Barta's bound for the XXZ model on a triangulated polyhedron with 18 vertices

For 18 spins 1/2, H = Σ (−SᵢˣSⱼˣ − SᵢʸSⱼʸ + 0.5 SᵢᶻSⱼᶻ) over 48 bonds: the path 1–2–…–18, 1–3, 1–5, 1–6, 2–4, 2–6, 3–5, 4–6, 4–8, 4–9, 5–7, 5–9, 6–8, 7–9, 7–11, 7–12, 8–10, 8–12, 9–11, 10–12, 10–14, 10–17, 11–13, 11–14, 12–17, 13–15, 13–16, 13–17, 14–17, 14–18, 15–18, 16–18. Bound the lowest energy E with total Sᶻ = 0, and the step from E to the lowest energy with Sᶻ = 1.

Bounds are rounded outwards (lower ones down, upper ones up) unless marked “about”, and the stars' minima are rounded down. Errors and the step's range come from the printed bounds.

Every exchange element is −1/2, though the graph has odd loops, so E ≥ min Hψ/ψ for any ψ > 0 on the 48,620 configurations with 9 spins down. If a counts antiparallel bonds, ψ = 1 has Hψ/ψ = 6 − 0.75a. As a is at most 32 and averages 48×2×9×9/(18×17) = 432/17, −18 ≤ E ≤ −13.058.

Take ψ = tᵃ with t = 1.12. Exchanging an antiparallel bond's spins adds −½t^(the change in a) to the diagonal energy. The worst configuration at each a:
a | configurations | down spins of the worst | Hψ/ψ
32 | 636 | {2,3,5,7,8,10,13,14,16} | −2 − ½(4 + 28t⁻²) ≥ −15.161
30 | 4124 | {1,3,6,7,8,10,13,14,16} | −1.5 − ½(3t² + 10 + 17t⁻²) ≥ −15.158
28 | 10,248 | {1,2,4,8,9,11,13,14,16} | −1 − ½(7t² + 14 + 7t⁻²) ≥ −15.181
26 | 13,554 | {1,2,4,9,10,11,13,14,16} | −0.5 − ½(t⁶ + 2t⁴ + 7t² + 12 + 4t⁻²) ≥ −15.046
24 | 10,936 | {1,2,4,9,10,11,13,14,15} | −½(t⁶ + 4t⁴ + 11t² + 6 + 2t⁻²) ≥ −14.831
22 | 5694 | {2,3,4,9,10,11,13,14,15} | 0.5 − ½(t⁶ + 6t⁴ + 15t²) ≥ −14.616
20 | 2064 | {1,2,3,10…15} | 1 − ½(2t⁶ + 12t⁴ + 4t² + 2) ≥ −13.924
18 | 872 | {1,2,3,10…14,17} | 1.5 − ½(6t⁶ + 12t⁴) ≥ −13.863
16 | 324 | {2,3,4,7…12} | 2 − ½(6t⁶ + 2t⁴ + 6t² + 2) ≥ −10.259
14 | 108 | {3,4,5,7…12} | 2.5 − ½(6t⁶ + 4t⁴ + 4t²) ≥ −9.078
12 | 52 | {4…12} | 3 − ½(6t⁶ + 6t⁴) ≥ −7.643
10 | 6 | {1…6,8,9,10} | 3.5 − ½(2t⁶ + 4t⁴ + 4t²) ≥ −4.130
6 | 2 | {1…9} | 4.5 − ½(6t⁶) ≥ −1.422
So E ≥ −15.181. Raising t worsens the row a = 28, and lowering it a = 32. Numerically, those values of a hold 35% and 7.0% of the true state's weight.

For comparison, a star of d bonds with Sᶻ = m has its lowest level at −Δ/4 − ½√((d+1)²/4 + (Δ² − 1)m²) if |m| ≤ (d − 1)/2, where Δ = 0.5 is the zz coupling. Its polarized states, at Δd/4, lie higher. H is half the sum of the stars of 4 and 6 bonds around every site, with the minima −0.125 − ½√(2.5² − 0.75×0.5²) and −0.125 − ½√(3.5² − 0.75×0.5²), so E ≥ ½(−6×1.357 − 12×1.862) = −15.243.

The eigenvector certifies −14.27898 ≤ E ≤ −14.27897. Barta's and Rayleigh's bounds, each optimized, with parameters counted after symmetry and errors relative to that upper end:
  tᵃ (1 parameter, 0.1 s): −15.179 (6.3%) and −14.051 (1.6%)
  a factor per bond (6 parameters, 0.2 s): −15.032 (5.3%) and −14.095 (1.3%)
  + pairs at distance 2 (13 parameters, 0.4 s): −14.625 (2.4%) and −14.2768 (0.015%)
  + all pairs (18 parameters, 0.4 s): −14.575 (2.1%) and −14.2770 (0.014%)
Rayleigh's best t is about 1.172, and at its unrounded value Barta's bound is about −17.6.

With 8 spins down, such functions give [−14.319, −14.0265]. So by them alone the step lies between −14.319 + 14.277 = −0.042 and −14.0265 + 14.575 = 0.5485, which doesn't even show its sign. That sector's eigenvector certifies [−14.02863, −14.02862], and the two eigenvectors narrow the difference to [0.25034, 0.25036].